Casimir bounds for spins 1/2 on a polyhedron of 8 triangles and 4 quadrilaterals

All 10 sites have spin s = 1/2. H = Σ J Sᵢ·Sⱼ over 20 bonds:
J = 1 on the path 1–2–…–10, 1–5, 1–7, 2–5, 2–7, 3–8, 4–8, 4–9, 4–10, 5–7, 6–10, 8–10
Bound E₀, the lowest of its 1024 energies, by splitting H into solvable pieces.

Bounds are rounded outwards (lower ones down, upper ones up). Gaps, the slack and its shares come from the printed numbers.

If H is a sum of pieces, E₀ is at least the sum of their lowest eigenvalues. S(A) sums the spins on the sites A, so S(A)² = Σ s(s+1) + 2Σ Sᵢ·Sⱼ. Two such spins of sizes a and b, coupled to c (written a ⊗ b → c), have S(A)·S(B) = [c(c+1) − a(a+1) − b(b+1)]/2. Images are under the 4 symmetries generated by (4 8)(5 7) and (1 9)(2 10)(3 6)(4 5)(7 8).

Minimizing each bond, E₀ ≥ −20×(1/2)×(1/2 + 1) = −15. That would need S₄·S(3,5,8,9,10) = −5×0.75 = −3.75, below its minimum −1.75.

A star is a site with some of its neighbours. A linear program shares the couplings among stars:
  0.5 S₄·S(3,5,8,9,10) ≥ −0.5×(1/2)×(5/2 + 1) = −0.875; likewise S₅·S(1,2,4,6,7), S₇·S(1,2,5,6,8) and S₈·S(3,4,7,9,10)
  0.5 S₂·S(1,3,5,7) ≥ −0.5×(1/2)×(2 + 1) = −0.75; likewise S₁₀·S(4,6,8,9)
  0.5 S₁·S(2,5,7) ≥ −0.5×(1/2)×(3/2 + 1) = −0.625; likewise S₉·S(4,8,10)
  0.5 S₃·S(2,4,8) ≥ −0.5×(1/2)×(3/2 + 1) = −0.625; likewise S₆·S(5,7,10)
Pairs in several pieces get their full J: 2×0.5 = 1 on 1–2, 1–5, 2–3, 2–5, 3–4, 4–5, 4–8 (and pairs equivalent by symmetry). So E₀ ≥ −4×0.875 − 2×0.75 − 2×0.625 − 2×0.625 = −7.5. No weights do better: ⟨Sᵢ·Sⱼ⟩ = −0.75 on 1–2, 9–10; −0.25 on 1–5, 1–7, 2–3, 2–5, 2–7, 4–5, 4–9, 4–10, 6–10, 7–8, 8–9, 8–10; −0.5 on 3–4, 3–8, 4–8, 5–6, 5–7, 6–7 obeys all such inequalities at this energy. But it makes S(3,4,8)² = 2.25 + 2×(−3×0.5) = −0.75, below its minimum 0.75.

Adding triangles and tetrahedra:
  0.5 S(1,2,5,7)² ≥ 0; likewise S(4,8,9,10)²
  S₃·S(2,4,8) ≥ −(1/2)×(3/2 + 1) = −1.25; likewise S₆·S(5,7,10)
  S₄·S₅ ≥ −(1/2)×(1/2 + 1) = −0.75; likewise S₇·S₈
Subtract the squares' s(s+1) terms, 4×0.75 = 3. So E₀ ≥ −2×1.25 − 2×0.75 − 3 = −7. Bicliques such as S(4,8)·S(3,9,10) gain nothing.

S(A)², S(B)² and S(A)·S(B) commute, so mixed pieces are solvable too, bonded or not:
  (1/2) S₄·S(3,5,8,9,10) + (13/200) S(3,5,8,9,10)² is least at 1/2 ⊗ 3/2 → 1: (1/2)×(−5/4) + (13/200)×(15/4) = −61/160 [4 images]
  (13/100) S(1,2)·S(3,5,7) + (81/500) S(1,2)² is least at 1 ⊗ 3/2 → 1/2: (13/100)×(−5/2) + (81/500)×2 = −1/1000 [2 images]
  (97/500) S₂·S(1,3,5,7) + (7/125) S(1,3,5,7)² is least at 1/2 ⊗ 1 → 1/2: (97/500)×(−1) + (7/125)×2 = −41/500 [2 images]
  −(121/500) S₃·S(1,5,7) + (41/1000) S(1,5,7)² is least at 1/2 ⊗ 1/2 → 1: −(121/500)×(1/4) + (41/1000)×(3/4) = −119/4000 [2 images]
  (37/100) S₃·S(2,4,8) ≥ −(37/100)×(1/2)×(3/2 + 1) = −37/80; likewise S₆·S(5,7,10)
  −(13/100) S₄·S(1,2,7) + (23/1000) S(1,2,7)² is least at 1/2 ⊗ 1/2 → 1: −(13/100)×(1/4) + (23/1000)×(3/4) = −61/4000 [4 images]
  −(13/50) S₃·S(9,10) + (13/200) S(9,10)² is least at 1/2 ⊗ 1 → 3/2: −(13/50)×(1/2) + (13/200)×2 = 0 [2 images]
  (153/500) S₂·S₃ ≥ −(153/500)×(1/2)×(1/2 + 1) = −459/2000; likewise S₆·S₁₀
  −(97/500) S₄·S₈ ≥ −(97/500)×(1/2)×(1/2) = −97/2000; likewise S₅·S₇
Pairs in several pieces get their full J: 81/250 + 97/500 + 3×13/100 + 2×23/500 = 1 on 1–2; 13/100 + 14/125 − 121/500 = 0 on 1–3, 3–5; 13/100 − 13/100 = 0 on 1–4, 2–4; 1/2 + 2×13/100 + 14/125 + 41/500 + 23/500 = 1 on 1–5; 2×13/100 − 13/50 = 0 on 1–6, 2–6; 37/100 + 153/500 + 97/500 + 13/100 = 1 on 2–3; 1/2 + 97/500 + 2×13/100 + 23/500 = 1 on 2–5; 1/2 + 37/100 + 13/100 = 1 on 3–4; 2×1/2 = 1 on 4–5; 2×13/100 − 2×13/100 = 0 on 4–7; 2×1/2 + 14/125 + 41/500 − 97/500 = 1 on 4–8 (and pairs equivalent by symmetry). Subtract the squares' s(s+1) terms, (1589/500)×(3/4) = 4767/2000. So E₀ ≥ −4×61/160 − 2×1/1000 − 2×41/500 − 2×119/4000 − 2×37/80 − 4×61/4000 − 2×459/2000 − 2×97/2000 − 4767/2000 = −1419/250.

Any state's mean energy bounds E₀ from above. A collinear state with 3, 5, 7, 9, 10 down frustrates 1–2, 4–8, 5–7, 9–10 and gives −16×0.25 + 4×0.25 = −3. In a coupled state Sᵢ acts as gᵢS(A) (projection theorem), with g = 1 at first. Joining A to B adds the energy K times the product S(A)·S(B), where K = Σ J gᵢgⱼ over the bonds between them:
  Align S(4,8) to 1: g = 1/2, inner bonds 1×0.25 = 0.25.
  Align S(5,7) to 1: g = 1/2, inner bonds 1×0.25 = 0.25.
  S(4,8) with S₉, 1 ⊗ 1/2 → 1/2: product (0.75 − 2 − 0.75)/2 = −1, K = 2×1×(1/2) = 1, energy −1; g scales by (2 − 1)/0.75 = 4/3 and −1/3.
  S₁ with S(5,7), 1/2 ⊗ 1 → 1/2: product (0.75 − 0.75 − 2)/2 = −1, K = 2×1×(1/2) = 1, energy −1; g scales by (0.75 − 1)/0.75 = −1/3 and 4/3.
  S(1,5,7) with S₁₀, 1/2 ⊗ 1/2 → 1: product (2 − 0.75 − 0.75)/2 = 0.25, K = 0, energy 0; g scales by 1/2 and 1/2.
  S(1,5,7,10) with S₆, 1 ⊗ 1/2 → 1/2: product (0.75 − 2 − 0.75)/2 = −1, K = 2×1×(1/3) + 1×(1/2) = 7/6, energy −7/6; g scales by (2 − 1)/0.75 = 4/3 and −1/3.
  S₂ with S(4,8,9), 1/2 ⊗ 1/2 → 1: product (2 − 0.75 − 0.75)/2 = 0.25, K = 0, energy 0; g scales by 1/2 and 1/2.
  S(1,5,6,7,10) with S(2,4,8,9), 1/2 ⊗ 1 → 1/2: product (0.75 − 0.75 − 2)/2 = −1, K = 1×(−2/9)×(1/2) + 2×1×(4/9)×(1/2) + 2×1×(1/3)×(4/9) + 2×1×(1/3)×(2/3) + 1×(−1/6)×(2/3) = 26/27, energy −26/27; g scales by (0.75 − 1)/0.75 = −1/3 and 4/3.
  S(1,2,4…10) with S₃, 1/2 ⊗ 1/2 → 0: product (0 − 0.75 − 0.75)/2 = −0.75, K = 1×(2/3) + 2×1×(4/9) = 14/9, energy −7/6.
So E₀ ≤ 2×0.25 − 2×1 − 2×7/6 − 26/27 = −259/54, with S = 0.

method | certified E₀ | relative gap to −5.1556
20 bonds | ≥ −15.0000 | 191%
+ 142 stars | ≥ −7.5000 | 45%
+ 12 triangles and tetrahedra | ≥ −7.0000 | 36%
+ 17 bicliques | ≥ −7.0000 | 36%
22 pieces as above | ≥ −5.6760 | 10%
best mixed pieces found (0.2 s) | ≥ −5.5301 | 7.3%
SDP, ⟨O†O⟩ ≥ 0 for O linear in the spins (18 moments, <0.1 s) | ≥ −9.0001 | 75%
SDP, O quadratic (210 moments, 0.2 s) | ≥ −5.2049 | 0.96%
collinear | ≤ −3.0000 | 42%
coupled | ≤ −4.7962 | 7.0%
diagonalization (blocks ≤ 90, <0.1 s) | −5.1557 to −5.1556 | 0

Uncertified ⟨Sᵢ·Sⱼ⟩, averaged over images, in the ground state (coupled state in brackets): 0.201 (0.111) on 1–2, −0.431 (−0.500) on 1–5, −0.508 (−0.500) on 2–3, −0.312 (−0.222) on 2–5, −0.327 (−0.333) on 3–4, −0.339 (−0.148) on 4–5, 0.208 (0.250) on 4–8. The last split's slack, −5.1556 + 5.676 = 0.5204, divides among its pieces by how far their means in that state (from unrounded correlations) exceed their minima:
piece | mean | minimum | share with images
0.306 S₂·S₃ | −0.155 | −0.2295 | 29%
0.5 S₄·S(3,5,8,9,10) + 0.065 S(3,5,8,9,10)² | −0.359 | −61/160 | 17%
0.37 S₃·S(2,4,8) | −0.430 | −0.4625 | 12%
0.13 S(1,2)·S(3,5,7) + 0.162 S(1,2)² | 0.026 | −0.001 | 10%
0.194 S₂·S(1,3,5,7) + 0.056 S(1,3,5,7)² | −0.062 | −0.082 | 8%
−0.26 S₃·S(9,10) + 0.065 S(9,10)² | 0.020 | 0 | 8%
−0.13 S₄·S(1,2,7) + 0.023 S(1,2,7)² | −0.0065 | −61/4000 | 7%
−0.242 S₃·S(1,5,7) + 0.041 S(1,5,7)² | −0.013 | −119/4000 | 6%
−0.194 S₄·S₈ | −0.0403 | −0.0485 | 3%

Diagonalization finds S = 0 for the ground state. It puts other total spins, led by 1, above −4.7329, so at least 0.4227 higher.